Extended Bose–Hubbard model on the Shastry–Sutherland lattice at fixed chemical potential: moment bootstrap

Each site of the infinite Shastry–Sutherland lattice (a square lattice with orthogonal diagonals in every second square) holds any number of bosons, n = b†b. A site has 4 square bonds and 1 diagonal bond.
H = −Σ_square (b_i†b_j + h.c.) − 3 Σ_diagonal (b_i†b_j + h.c.) + 5 Σ_square n_i n_j + 15 Σ_diagonal n_i n_j + 20 Σ n_i(n_i − 1) − 26 Σ n_i.
Bound e, the lowest energy per site over all particle numbers.

Bounds and proved ranges are rounded outwards (lower ends down, upper ends up). Gaps come from the rounded bounds.

For a first lower bound, dropping (b_i − b_j)†(b_i − b_j) ≥ 0 and n_i n_j ≥ 0 from every bond leaves 20n(n − 1) − 33n on each site. For n = 0, 1, 2, … this convex function starts 0, −33, −26, 21, so e ≥ −33.

Trial states give the upper bounds −11.58 from a mean-field product with ⟨n⟩ = 0.21 to 0.92 and |⟨b⟩| = 0.43 to 0.52; −12.59 from a product of clusters of 4 sites.

The bootstrap works with the moments of a large periodic lattice's ground state, which stays a ground state when averaged over the space group, complex conjugation and the global phase. Let 1 be a neighbour of site 0 across a square bond and 2 be a neighbour across a diagonal bond, and average over the choices. Then
e = −26⟨n⟩ + 20⟨b†²b²⟩ − 4⟨b₀†b₁⟩ − 3⟨b₀†b₂⟩ + 10⟨n₀n₁⟩ + (15/2)⟨n₀n₂⟩.
Minimizing this under constraints that the ground state obeys gives a lower bound. For any operators O, the matrix ⟨O†O′⟩ is positive (positivity), and ⟨[H, O]⟩ = 0 (stationarity). As no O can lower the energy, the matrix G(O, O′) = ½⟨O†[H, O′] + O′†[H, O]⟩ is positive too (stability). For example,
G(b, b) = 26⟨n⟩ − 40⟨b†²b²⟩ + 4⟨b₀†b₁⟩ + 3⟨b₀†b₂⟩ − 20⟨n₀n₁⟩ − 15⟨n₀n₂⟩
G(b†, b†) = −26 + 89⟨n⟩ + 40⟨b†²b²⟩ − 4⟨b₀†b₁⟩ − 3⟨b₀†b₂⟩ + 20⟨n₀n₁⟩ + 15⟨n₀n₂⟩
G(n, n) = 4⟨b₀†b₁⟩ + 3⟨b₀†b₂⟩
G(b², b²) = 12⟨b†²b²⟩ − 80⟨b†³b³⟩ + 8⟨b₀†²b₀b₁⟩ + 6⟨b₀†²b₀b₂⟩ − 40⟨b₀†²b₁†b₀²b₁⟩ − 30⟨b₀†²b₂†b₀²b₂⟩
G(b†b², b†b²) = −14⟨b†²b²⟩ − 94⟨b†³b³⟩ − 40⟨b†⁴b⁴⟩ + 8⟨b₀†²b₀b₁⟩ + 6⟨b₀†²b₀b₂⟩ − 20⟨b₀†²b₁†b₀²b₁⟩ − 15⟨b₀†²b₂†b₀²b₂⟩ + 4⟨b₀†³b₀²b₁⟩ + 3⟨b₀†³b₀²b₂⟩ − 20⟨b₀†³b₁†b₀³b₁⟩ − 15⟨b₀†³b₂†b₀³b₂⟩
G(b†², b†²) = −24 + 572⟨n⟩ + 468⟨b†²b²⟩ + 80⟨b†³b³⟩ − 16⟨b₀†b₁⟩ − 12⟨b₀†b₂⟩ + 160⟨n₀n₁⟩ + 120⟨n₀n₂⟩ − 8⟨b₀†²b₀b₁⟩ − 6⟨b₀†²b₀b₂⟩ + 40⟨b₀†²b₁†b₀²b₁⟩ + 30⟨b₀†²b₂†b₀²b₂⟩
G(b, b†b²) = −14⟨b†²b²⟩ − 40⟨b†³b³⟩ + 4⟨b₀†²b₀b₁⟩ + 3⟨b₀†²b₀b₂⟩ − 20⟨b₀†²b₁†b₀²b₁⟩ − 15⟨b₀†²b₂†b₀²b₂⟩

The first rung is positivity for the operators 1, b₀², b₀³, and b, b† and n on site 0 and its 5 neighbours. Later rungs add stationarity and stability, which grow with the moments in use, and these groups of operators with their adjoints (not counting any that the first rung has):
hops (10 operators): b_i†b_j, n_j on bonds at site 0
far (22 operators): b within two steps
cubics (52 operators): b_i, n_i b_i, n_i b_j, b_i†b_j² on the hops' bonds
pairs (21 operators): b_i², b_i b_j there
quartics (31 operators): b_i†²b_i², b_i†²b_i b_j, n_i n_j there
integers: ⟨O†(n₀ − m)(n₀ − m − 1)O′⟩ is positive, for m = 0…3 and O of degree 2 or less
Each dual certificate is checked in interval arithmetic. Its residual is controlled by a priori bounds ⟨b†ᵏbᵏ⟩ ≤ 1.9, 1.6, 0.62, 0.27, … for k = 1, 2, …, which follow from G(bᵏ, bᵏ) ≥ 0.

Each row keeps the earlier constraints. Where there was a choice, the first column shows the gap that each candidate would leave, and the best was taken. Gaps to −12.59 are relative to the size of the best trial state's hopping energy, which is 2.63.
gap if added | added | moments | largest matrix | e ≥ | gap | seconds (other candidates excluded)
– | first rung | 15 | 7 | −16.67 | 155% | 0.03
– | stationarity and stability | 64 | 7 | −16.67 | 155% | 0.04
hops 85%, far 155%, cubics 63%, pairs 155%, quartics 155%, integers 131% | cubics | 188 | 32 | −14.25 | 63% | 0.1
hops 46%, far 61%, pairs 59%, quartics 48%, integers 63% | hops | 359 | 32 | −13.80 | 46% | 0.3
far 45%, pairs 43%, quartics 34%, integers 44% | quartics | 2011 | 48 | −13.48 | 34% | 14
far 32%, pairs 33%, integers 32% | far | 2984 | 48 | −13.44 | 32% | 32
pairs 32%, integers 31% | integers | 2984 | 48 | −13.40 | 31% | 34
– | pairs | 2986 | 48 | −13.39 | 30% | 39
The last rung has 193 stationarity equations. Its gap is 55% without stability, 42% without quartics, 39% without hops, 34% without cubics, 32% without far, 32% without integers, 31% without pairs and 31% without stationarity.

Some optimal moments of the first and last rungs follow. They are uncertified, and quantities at an optimum use their unrounded values. Extremizing a moment on the last rung, with the energy held below the best trial state's, proves a range for it. A dash marks a first-rung moment that isn't in e, or a range that wasn't calculated.
moment | first rung | last rung | proved range
⟨n⟩ | 0.79 | 0.66 | 0.51 to 0.80
⟨b†²b²⟩ | 0.000 | 0.039 | 0.004 to 0.097
⟨b₀†b₁⟩ | 0.79 | 0.37 | 0.08 to 0.49
⟨b₀†b₂⟩ | 0.791 | 0.515 | –
⟨n₀n₁⟩ | 0.570 | 0.386 | –
⟨b†³b³⟩ | – | 0.001 | –
At the last optimum, G(b, b†b²)² ≤ G(b, b) G(b†b², b†b²) reads 0.275² ≤ 6.58 × 0.369. The density is strictly between 0 and 1, which excludes a Mott insulator of integer filling. In all, −13.39 ≤ e ≤ −12.59. Fitted to the last rung's moments, the operator A ≈ b₀ + 0.025n₀b₀ − 0.26 Σ_square b_j − 0.79 Σ_diagonal b_j + 0.18n₀ Σ_square b_j + 0.67n₀ Σ_diagonal b_j − 0.074 Σ_square n_j b_j + 0.54 Σ_diagonal n_j b_j has ⟨A†A⟩ = 0.041 before rounding, against 0.66 for its first term alone, so its square is a nearly tight constraint.

With stationarity, stability, cubics, hops and quartics added, at other chemical potentials:
coefficient of Σ n | e ≥ | trial state's e | ⟨n⟩
−6 | −3.20 | −2.56 | 0.23 to 0.49
−16 | −7.66 | −7.05 | 0.39 to 0.63
−36 | −21.04 | −19.97 | 0.66 to 0.99
−46 | −30.12 | −29.37 | 0.83 to 1.06